Certified correlations of the spin-(3/2, ½) XX chain

Each cell n ∈ ℤ has spins aₙ and bₙ of lengths 3/2 and ½ (ħ = 1), and

H = Σₙ [aˣₙbˣₙ + aʸₙbʸₙ + bˣₙaˣₙ₊₁ + bʸₙaʸₙ₊₁].

Bound the mean of O = aˣₙaˣₙ₊₁ + aʸₙaʸₙ₊₁, averaged over n, in every ground state, and then other correlations.

Bounds, including those on probabilities, are rounded outwards (lower ones down, upper ones up). Widths and probabilities come from the printed bounds.

The spectrum of O runs from about −2.803 to about 2.803. A matrix-product state of bond dimension χ = 48 has energy at most U = −1.6643 per cell. A ground state of H is a trial state for H + tΣₙO, so if that operator's energy is at least L(t), then t⟨O⟩ ≥ L(t) − U.

For t = 0.25, that operator is the sum of the translates of

K = aˣ₁bˣ₁ + aʸ₁bʸ₁ + bˣ₁aˣ₂ + bʸ₁aʸ₂ + 0.25 (aˣ₁aˣ₂ + aʸ₁aʸ₂).

The sectors of K begin at −1.2444 for total Sᶻ = ±½, −1.205 for ±3/2, −1.052 for ±5/2 and 0 for ±7/2. The lowest is a root of 512λ⁴ − 256λ³ − 2056λ² − 768λ + 507. So ⟨O⟩ ≥ (−1.245 + 1.6643)/0.25 ≥ 1.677.

For t = −1, take

K = 0.25 (aˣ₁bˣ₁ + aʸ₁bʸ₁) + 0.75 (aˣ₂bˣ₂ + aʸ₂bʸ₂) + 0.75 (bˣ₁aˣ₂ + bʸ₁aʸ₂) + 0.25 (bˣ₂aˣ₃ + bʸ₂aʸ₃) − 0.5 (aˣ₁aˣ₂ + aʸ₁aʸ₂) − 0.5 (aˣ₂aˣ₃ + aʸ₂aʸ₃).

The lowest sectors of K begin at −4.140 for total Sᶻ = ±½, −3.919 for ±3/2 and −3.447 for ±5/2. So ⟨O⟩ ≤ (−4.140 + 1.6643)/(−1) ≤ 2.476.

Averaged over translations, any state's density matrix on the consecutive sites a₁, b₁, a₂, b₂, a₃, b₃ (written a₁…b₃) has equal marginals on its first and last four spins. Minimizing the energy over all such matrices, at round values of t picked with hindsight from the optimization below, gives:

t | L(t) | ⟨O⟩
−2 | −6.599 | ≤ 2.468
−1 | −4.131 | ≤ 2.467
−0.5 | −2.904 | ≤ 2.480
0.1 | −1.4612 | ≥ 2.031
0.2 | −1.2576 | ≥ 2.033
0.5 | −1.545 | ≥ 0.238

With t optimized for each side, and shown rounded, the interval closes as follows. Each row rests on separate certificates, which are not printed. Widths are fractions of the operator's spectral range.

best cluster tried of each length, by L(0) | L(0) | best t (lower, upper) | ⟨O⟩ | width | time
a₁b₁a₂ | −1.733 | 0.1689, −2.4 | 2.004 to 2.668 | 12% | 0.07 s
a₁…b₂ | −1.733 | 0.1689, −2.4 | 2.004 to 2.668 | 12% | 0.1 s
a₁…a₃ | −1.695 | 0.1519, −1.118 | 2.082 to 2.468 | 6.9% | 0.3 s
a₁…b₃ | −1.694 | 0.151, −1.28 | 2.083 to 2.466 | 6.8% | 0.9 s

Without any U, a₁…b₃ allows −2.537 to 2.537; with U = −1.49999 (χ = 1), 1.228 to 2.509; with U = −1.652 (χ = 2), 2.005 to 2.474.

The same method bounds other means. The last two columns, from the density matrix that gives L(0) and from the trial state, are uncertified.

operator | spectral range | proved on a₁…b₃ | width | at L(0) | trial state
aˣₙbˣₙ + aʸₙbʸₙ | 2 | −0.910 to −0.754 | 7.8% | −0.847 | −0.832
(aᶻₙ)² | 2 | 0.428 to 0.811 | 19% | 0.597 | 0.632
aᶻₙbᶻₙ | 1.5 | −0.188 to −0.049 | 9.3% | −0.121 | −0.118
aᶻₙaᶻₙ₊₁ | 4.5 | −0.300 to −0.045 | 5.7% | −0.174 | −0.112
aˣₙaˣₙ₊₁ + aʸₙaʸₙ₊₁ | 5.606 | 2.083 to 2.466 | 6.8% | 2.368 | 2.236
bᶻₙbᶻₙ₊₁ | 0.5 | −0.031 to 0.035 | 13% | −0.0001 | −0.00004
bˣₙbˣₙ₊₁ + bʸₙbʸₙ₊₁ | 1 | 0.187 to 0.272 | 8.5% | 0.233 | 0.224
aᶻₙbᶻₙ₊₁ | 1.5 | −0.074 to 0.060 | 8.9% | −0.009 | −0.004
aˣₙbˣₙ₊₁ + aʸₙbʸₙ₊₁ | 2 | −0.810 to −0.573 | 12% | −0.718 | −0.649

These averages over n have consequences. The spins aₙ and bₙ are entangled for at least some n, as −0.754 < −0.75, the limit for separable states. The spin aₙ has z component ±3/2 with mean probability 8.9 to 28.1%. The signs of ⟨bᶻₙbᶻₙ₊₁⟩ and ⟨aᶻₙbᶻₙ₊₁⟩ stay open.